Lowest level of a polyomino of 17 squares with free, attractive and hard walls

· A · · · · ·
· B C D · · ·
E F G H I J K
L M N O · · ·
· P Q · · · ·

In the union of these 17 unit squares, a particle has the energy ∫|∇ψ|² + ∮αψ², so that ∂ψ/∂n + αψ = 0 on the boundary. Here α = ∞ (hard, ψ = 0) along the bottom of L and the right of Q; α = −0.5 along the top of A, the bottom of O and the right of K; and α = 0 (free, or Neumann) on every other wall. Bound the lowest eigenvalue λ, in the continuum, and decide its sign. Which shared edges matter most to the lower bound?

Bounds are rounded outwards (lower ones down, upper ones up). Gaps and losses come from the printed numbers.

Along a straight run of squares, the energy per unit probability is at least the lowest level of an interval with the same length and end coefficients.

direction | runs | length | α at the ends | level ≥
along x | A | 1 | 0, 0 | 0
along x | BCD | 3 | 0, 0 | 0
along x | EFGHIJK | 7 | −0.5, 0 | −0.2510
along x | LMNO | 4 | 0, 0 | 0
along x | PQ | 2 | 0, ∞ | 0.6168
along y | ABFMP | 5 | −0.5, 0 | −0.2565
along y | CGNQ | 4 | 0, 0 | 0
along y | DHO | 3 | −0.5, 0 | −0.2923
along y | EL | 2 | 0, ∞ | 0.6168
along y | I, J, K | 1 | 0, 0 | 0

No square's two runs are cheaper than H's, so slicing gives λ ≥ −0.5433.

From above, try a piecewise bilinear ψ with these corner values:

 ·  2  2  ·  ·  ·  ·  ·
 ·  1  1  1  1  ·  ·  ·
 0  1  1  1  2  6 11 19
 0  0  0  1  2  6 11 19
 0  0  0  0  1  ·  ·  ·
 ·  0  0  0  ·  ·  ·  ·

Summed over A to Q, ∫|∇ψ|² = (6 + 0 + 0 + 4 + 4 + 6 + 4 + 6 + 96 + 150 + 384 + 0 + 0 + 4 + 12 + 0 + 0)/6 = 338/3 and ∫ψ² = (84 + 36 + 36 + 58 + 4 + 12 + 22 + 84 + 624 + 2676 + 8292 + 0 + 0 + 4 + 42 + 0 + 0)/36 = 5987/18. The integral of ψ² is 1096/3 where α = −0.5. So λ ≤ −1260/5987 ≤ −0.2104.

Hersch's method gives each shared edge its own number p, and adds p∫ψ² over that edge to the energy on one side and −p∫ψ² on the other, which changes nothing in total. Each square then separates into intervals with these Robin coefficients at their ends (α at walls), and λ is at least the lowest square's level. The table gives each interval's two coefficients and its ground state, with rounded constants and coordinates measured within the square, and adds up the exact levels, each rounded down.

square | x ends: ground state | y ends: ground state | level ≥
A | (0, 0): 1 | (0.526, −0.5): sinh(0.485y + 1.6) | −0.2350
B | (0, 0.068): cos(0.258x) | (0.484, −0.526): cosh(0.548y + 1.4) | 0.0664 − 0.3008 = −0.2344
C | (−0.068, −0.285): cosh(0.614x − 0.11) | (0.149, 0): cos(0.377(1−y)) | −0.3769 + 0.1418 = −0.2351
D | (0.285, 0): cos(0.510(1−x)) | (−0.426, 0): cosh(0.703(1−y)) | 0.2598 − 0.4940 = −0.2342
E | (0, −0.593): cosh(0.855x) | (0.599, 0): cos(0.705(1−y)) | −0.7309 + 0.4964 = −0.2345
F | (0.593, −0.362): sin(0.123x + 0.20) | (0.459, −0.484): cosh(0.499y + 1.6) | 0.0151 − 0.2492 = −0.2341
G | (0.362, −0.374): cosh(0.385x + 1.7) | (0.076, −0.149): cosh(0.294y + 0.26) | −0.1480 − 0.0865 = −0.2345
H | (0.374, −0.876): cosh(0.992x + 0.40) | (0.375, 0.426): cos(0.866y − 0.41) | −0.9845 + 0.7497 = −0.2348
I | (0.876, −0.603): sinh(0.484x + 0.62) | (0, 0): 1 | −0.2343
J | (0.603, −0.526): sinh(0.484x + 1.1) | (0, 0): 1 | −0.2343
K | (0.526, −0.5): sinh(0.485x + 1.6) | (0, 0): 1 | −0.2350
L | (0, −0.952): cosh(1.16x) | (∞, −0.599): sin(1.05y) | −1.3449 + 1.1109 = −0.2340
M | (0.952, −0.355): sin(0.464x + 0.45) | (0.11, −0.459): cosh(0.671y + 0.17) | 0.2155 − 0.4504 = −0.2349
N | (0.355, −0.951): cosh(1.07x + 0.34) | (1.603, −0.076): sin(0.954y + 0.54) | −1.1455 + 0.9107 = −0.2348
O | (0.951, 0): cos(0.845(1−x)) | (−0.5, −0.375): cosh(0.974(1−y) − 0.41) | 0.7133 − 0.9480 = −0.2347
P | (0, −0.116): cosh(0.347x) | (0, −0.11): cosh(0.338y) | −0.1207 − 0.1142 = −0.2349
Q | (0.116, ∞): sin(1.64(1−x)) | (0, −1.603): cosh(1.71y) | 2.6940 − 2.9281 = −0.2341

Hence λ ≥ −0.2351, set by C. Subdividing tightens this. Each row below uses the optimal p on its grid for the lower bound, and Rayleigh–Ritz with piecewise biquadratic functions for the upper one. The best trial state's kinetic energy is 0.306. Graded parts grow as 1:3:5:… from both ends.

parts per side | numbers p | functions | lower | upper | gap/kinetic energy | time
1 | 22 | 87 | −0.2348 | −0.2274 | 2.4% | 10 ms
2 equal | 112 | 311 | −0.2327 | −0.2284 | 1.4% | 20 ms
4 graded | 496 | 1167 | −0.2309 | −0.2291 | 0.59% | 60 ms
8 graded | 2080 | 4511 | −0.23013 | −0.22945 | 0.22% | 0.2 s
16 graded | 8512 | 17727 | −0.22982 | −0.22955 | 0.088% | 1.1 s

The attraction pulls λ below zero, which the bilinear trial state is the first to prove.

The undivided squares give −0.2348 with optimal p. Here one edge at a time is held at p = 0, a plain Neumann cut, and the others are re-optimized.

edge | size of its best p | λ ≥ | loss
A–B or J–K | 0.53 | −0.5956 | 0.3608
I–J | 0.60 | −0.3599 | 0.1251
H–I | 0.88 | −0.2923 | 0.0575
N–O | 0.95 | −0.2535 | 0.0187
D–H | 0.43 | −0.2393 | 0.0045
N–Q | 1.60 | −0.2393 | 0.0045
H–O | 0.38 | −0.2387 | 0.0039
B–F | 0.48 | −0.2373 | 0.0025
G–H | 0.37 | −0.2362 | 0.0014
C–D | 0.29 | −0.2361 | 0.0013
E–F | 0.59 | −0.2358 | 0.0010
F–G | 0.36 | −0.2354 | 0.0006
L–M | 0.95 | −0.2354 | 0.0006
E–L | 0.60 | −0.2352 | 0.0004

No other edge costs more than the last row. The largest p, 1.60 at N–Q, isn't the most needed: its two squares hold 0.2% of the best trial state, and those of A–B hold 1.5%.